Bounds on the spin states of a dimer of edge-sharing t₂g ions with four electrons

The cluster has six orbitals and four electrons, with model parameters in eV:
- ions A and B: orbitals xz, yz and xy at ε = 0; U = 4, J = 0.8
Each atom has Σ εᵢnᵢ + U Σ nᵢ↑nᵢ↓, plus Kanamori's (U − 5J/2)nᵢnⱼ − 2J Sᵢ·Sⱼ + J(c†ᵢ↑c†ᵢ↓cⱼ↓cⱼ↑ + h.c.) for each pair of its orbitals. The hopping −t Σσ (c†ᵢσ cⱼσ + h.c.) has t = 1 for A(xy)–B(xy); t = −0.2 for A(xz)–B(yz) and A(yz)–B(xz).

E(S) is this finite model's lowest energy with total spin S, measured from 3.2 eV, the rounded minimum without hopping. Which spin is lowest, and how much of the Hilbert space does a proof need?

Bounds are rounded outwards (lower ones down, upper ones up, after a tiny safety margin that can shift even round values). Unless stated otherwise, differences and percentages come from the printed numbers, and those marked ≤ are rounded up.

Write n(s) for an atom with n electrons and spin s. The atomic multiplets used below are
- A and B: 0(0) at 0; 1(1/2) at 0; 2(1) at 1.6; 2(0) at 3.2 and 5.6; 3(3/2) at 4.8; 3(1/2) at 7.2 and 8.8; 4(1) at 13.6; 4(0) at 15.2 and 17.6

Sort the states of spin S into classes by the multiplet on each atom, merging classes that differ by a symmetry of the bond pattern. If a state's parts have lengths xₖ, then ⟨H⟩ ≥ Σ fₖxₖ² − 2Σ τₖₗxₖxₗ, where fₖ is class k's atomic energy and τₖₗ, for l < k, is the norm of the hopping between two classes. So this comparison matrix's lowest eigenvalue bounds E(S) from below. H also conserves the parity of the electron count in each of {A(xz), B(yz)}, {A(yz), B(xz)} and {A(xy), B(xy)}, so each parity sector can have its own matrix, and E(S) is at least the least of their bounds. Numerically a lowest state lies in (even, even, even) for S = 0, (odd, odd, even) for S = 1 and (even, odd, odd) for S = 2. There the matrix has eight classes for S = 0, seven classes for S = 1 and two classes for S = 2.

class | A B | f | τ to earlier rows, S = 0 | τ to earlier rows, S = 1 | τ to earlier rows, S = 2 | x² at the bound, S = 2 | true weight
1 | 2(1) 2(1) | 0 | – | – | – | 0.777 | 0.777
2 | 2(1) 2(0) | 1.6 | no such state | – | no such state | – | –
3 | 3(3/2) 1(1/2) | 1.6 | no such state | 0.231 to 1, 0.971 to 2 | 1.20 to 1 | 0.223 | 0.223
4 | 2(0) 2(0) | 3.2 | – | no such state | no such state | – | –
5 | 2(1) 2(0) | 4 | no such state | 0.667 to 3 | no such state | – | –
6 | 3(1/2) 1(1/2) | 4 | 1.27 to 1, 1.22 to 4 | 1.04 to 1, 1.07 to 2, 0.485 to 5 | no such state | – | –
7 | 2(0) 2(0) | 5.6 | 0.825 to 6 | no such state | no such state | – | –
8 | 3(1/2) 1(1/2) | 5.6 | 1.32 to 1, 1.01 to 4, 1.43 to 7 | 1.00 to 1, 1.04 to 2, 0.346 to 5 | no such state | – | –
9 | 2(0) 2(0) | 8 | 0.980 to 8 | no such state | no such state | – | –
10 | 4(1) 0(0) | 10.4 | no such state | 1.15 to 3, 0.841 to 6, 0.200 to 8 | no such state | – | –
11 | 4(0) 0(0) | 12 | 1.43 to 6, 0.825 to 8 | no such state | no such state | – | –
12 | 4(0) 0(0) | 14.4 | 1.20 to 8 | no such state | no such state | – | –

With their entries unrounded, the matrices' lowest eigenvalues are at least −0.79707, −0.66971 and −0.64223. Next, keep all states below a cut in f. Alone they give an upper bound. Keeping their coupling to the rest, whose own block is replaced by floors from its comparison matrix, gives a lower bound. For S = 2 the cuts keep 9, 15, 15 and 15 of 15 states. The last row is a verified diagonalization, and the others took 0.2 s in all.

method | E(0) | E(1) | E(2)
classes by charge alone | ≥ −0.9686 | ≥ −1.5597 | ≥ −0.6423
classes by multiplet | ≥ −0.7971 | ≥ −1.0139 | ≥ −0.6423
classes by multiplet and parity | ≥ −0.7971 | ≥ −0.6698 | ≥ −0.6423
cut at 1 eV | [−0.798, 0.001] | [−0.670, 0.001] | [−0.643, 0.001]
cut at 3 eV | [−0.798, 0.001] | [−0.593, −0.313] | [−0.6423, −0.6422]
cut at 6 eV | [−0.6372, −0.6332] | [−0.5683, −0.5549] | [−0.6423, −0.6422]
cut at 10 eV | [−0.6372, −0.6332] | [−0.5683, −0.5549] | [−0.6423, −0.6422]
all states | [−0.63714, −0.63713] | [−0.56826, −0.56825] | [−0.64223, −0.64222]

For S = 2 the multiplet bound in the sector shown is tight to 10⁻⁶ eV before rounding. The ground state is a quintet, and the singlet is 5.08 to 5.10 meV higher. Given its upper bound, the rows down to the cut at 6 eV already exclude the other spins shown. Comparing the bounds by multiplet and parity with each other would wrongly favour S = 0.

With every hopping scaled, the bound by multiplet and parity and a numerical eigenvector give these brackets.

factor | E(0) | E(1) | E(2) | width/|E(2)|
0.25 | [−0.0452, −0.0419] | [−0.0335, −0.0297] | [−0.05441, −0.05440] | ≤0.02%
0.5 | [−0.186, −0.165] | [−0.142, −0.125] | [−0.20001, −0.19999] | ≤0.02%
1.5 | [−1.841, −1.342] | [−1.624, −1.342] | [−1.16978, −1.16977] | ≤0.01%
2 | [−3.173, −2.201] | [−2.761, −2.300] | [−1.72983, −1.72982] | ≤0.01%